Certified bond orders and charges of 1,4-naphthoquinone in the Hubbard model

The molecule is C₁₀H₆O₂, with the SMILES O=C1C=CC(=O)c2ccccc21. Its 12 heavy atoms, numbered in that order, have one π orbital each, and the 13 bonds are 1–2–3–4–5–6, 7–8–9–10–11–12, 2–12, 5–7 and 7–12. The Hamiltonian is H = −t Σ hᵢⱼ + Σ εᵢnᵢ + U Σ nᵢ↑nᵢ↓, where hᵢⱼ = Σσ (c†ᵢσ cⱼσ + h.c.) hops along a bond. Here t = 1 and U = 1, so energies are in units of t. The site energy εᵢ is −1 on oxygens 1 and 6, and 0 elsewhere.

Consider the lowest state of this finite lattice model with 12 π electrons and total spin S = Sᶻ = 0, or the equal mixture if there are several. We bound its expectation values of 12 local operators X, such as h₃₄, n₁, n₂↑n₂↓ and S₃·S₄. A bond's order is ⟨hᵢⱼ⟩/2.

Bounds are rounded outwards (lower ones down, upper ones up). Ratios and percentages come from the printed numbers.

The Hückel levels are −2.467, −1.900, −1.777, −1 (three times), −0.133, 0.777, 1, 1.467, 1.669 and 2.364, so 12 free electrons close a shell below a gap of 0.867. A Lanczos vector of spin 0 over 853,776 determinants shows that the lowest singlet has ⟨H⟩ ≤ −15.3679, against −15.1681 for the best determinant found, a correlation energy of 0.1998. So that singlet's ⟨X⟩ lies between the least and greatest values over all moments that obey its ceiling on ⟨H⟩, make ⟨A†B⟩ a positive semidefinite matrix, and have ⟨A†Z⟩ = 0 for Z = Σnᵢ − 12 and the total Sᶻ and S⁺. They are also invariant under spin rotations and the symmetry (1↔6, 2↔5, 3↔4, 7↔12, 8↔11, 9↔10). A and B run over 1, cᵢσ, nᵢ, nᵢ↑nᵢ↓, cᵢ↑cᵢ↓ and the spins Sᵢ and the families below, together with adjoints, spin-rotated images and i ↔ j.

level | added | moments | ⟨H⟩ ≥ | room under the ceiling | room/correlation energy | seconds for all X
1 | nᵢ↓cᵢ↑ on the 12 atoms | 360 | −15.5130 | 0.1451 | 73% | 2.7
2 | Sᶻᵢcⱼ↑ + S⁻ᵢcⱼ↓ on the 13 bonds | 772 | −15.4357 | 0.0678 | 34% | 13
3 | Sᶻᵢcₖ↑ + S⁻ᵢcₖ↓ on the 18 pairs i, k two bonds apart | 1774 | −15.4070 | 0.0391 | 20% | 85
4 | stationarity conditions, ⟨[H, A†B]⟩ = 0, true of any eigenstate, for A and B of the form cᵢ↑ or nᵢ↓cᵢ↑ | 1866 | −15.4066 | 0.0387 | 19% | 110

Each end of each interval on ⟨X⟩ has its own verified certificate.

X | free electrons | level 1 | level 2 | level 3 | level 4 | symmetry-averaged trial state
h₁₂ | 1.426 | [1.14, 1.69] | [1.26, 1.63] | [1.319, 1.597] | [1.399, 1.517] | 1.481
h₂₃ | 0.845 | [0.55, 1.22] | [0.65, 1.11] | [0.698, 1.040] | [0.813, 0.931] | 0.861
h₂,₁₂ | 0.797 | [0.48, 1.11] | [0.58, 1.02] | [0.633, 0.961] | [0.746, 0.846] | 0.789
h₃₄ | 1.639 | [1.12, 1.83] | [1.31, 1.77] | [1.408, 1.734] | [1.472, 1.647] | 1.600
h₇₈ | 1.251 | [0.85, 1.51] | [0.98, 1.43] | [1.051, 1.383] | [1.161, 1.271] | 1.230
h₃₄ − h₂,₁₂ | 0.842 | [0.25, 1.16] | [0.46, 1.05] | [0.566, 0.999] | [0.664, 0.873] | 0.811
n₁ | 1.475 | [1.10, 1.58] | [1.18, 1.50] | [1.225, 1.459] | [1.294, 1.387] | 1.342
n₂ | 0.732 | [0.64, 1.04] | [0.69, 0.96] | [0.721, 0.922] | [0.799, 0.846] | 0.815
n₁↑n₁↓ | 0.544 | [0.18, 0.60] | [0.26, 0.53] | [0.308, 0.503] | [0.344, 0.462] | 0.411
n₂↑n₂↓ | 0.134 | [0.055, 0.251] | [0.084, 0.208] | [0.096, 0.190] | [0.115, 0.167] | 0.140
S₂·S₁₂ | −0.060 | [−0.51, 0.51] | [−0.154, −0.008] | [−0.124, −0.023] | [−0.115, −0.030] | −0.067
S₃·S₄ | −0.252 | [−0.60, 0.60] | [−0.43, −0.19] | [−0.393, −0.219] | [−0.377, −0.235] | −0.306

Level 1 proves that bond 3–4 has a higher order than 2–12 and that atom 1 has a negative π charge. Level 2 proves that atom 2 has a positive π charge. No level proves that the interaction lowers ⟨S₃·S₄⟩, as in the trial state. Subtracting level 4's intervals of h₃₄ and h₂,₁₂ would give [0.626, 0.901], 1.32 times as wide as bounding the difference itself. Stationarity narrows the intervals by 16% for S₂·S₁₂ up to 77% for n₂.

A worse trial state raises the ceiling. At level 3 the interval for h₂,₁₂ then grows like this:

ceiling raised by | room | interval | width/√room
0 | 0.0391 | [0.633, 0.961] | 1.7
0.04 | 0.0791 | [0.561, 1.027] | 1.7
0.1 | 0.1391 | [0.482, 1.098] | 1.7
0.6 | 0.6391 | [0.101, 1.406] | 1.6

From the first row to the third, the width goes as the room to the power 0.50, near the ½ expected if the least energy at fixed ⟨X⟩ is quadratic in ⟨X⟩.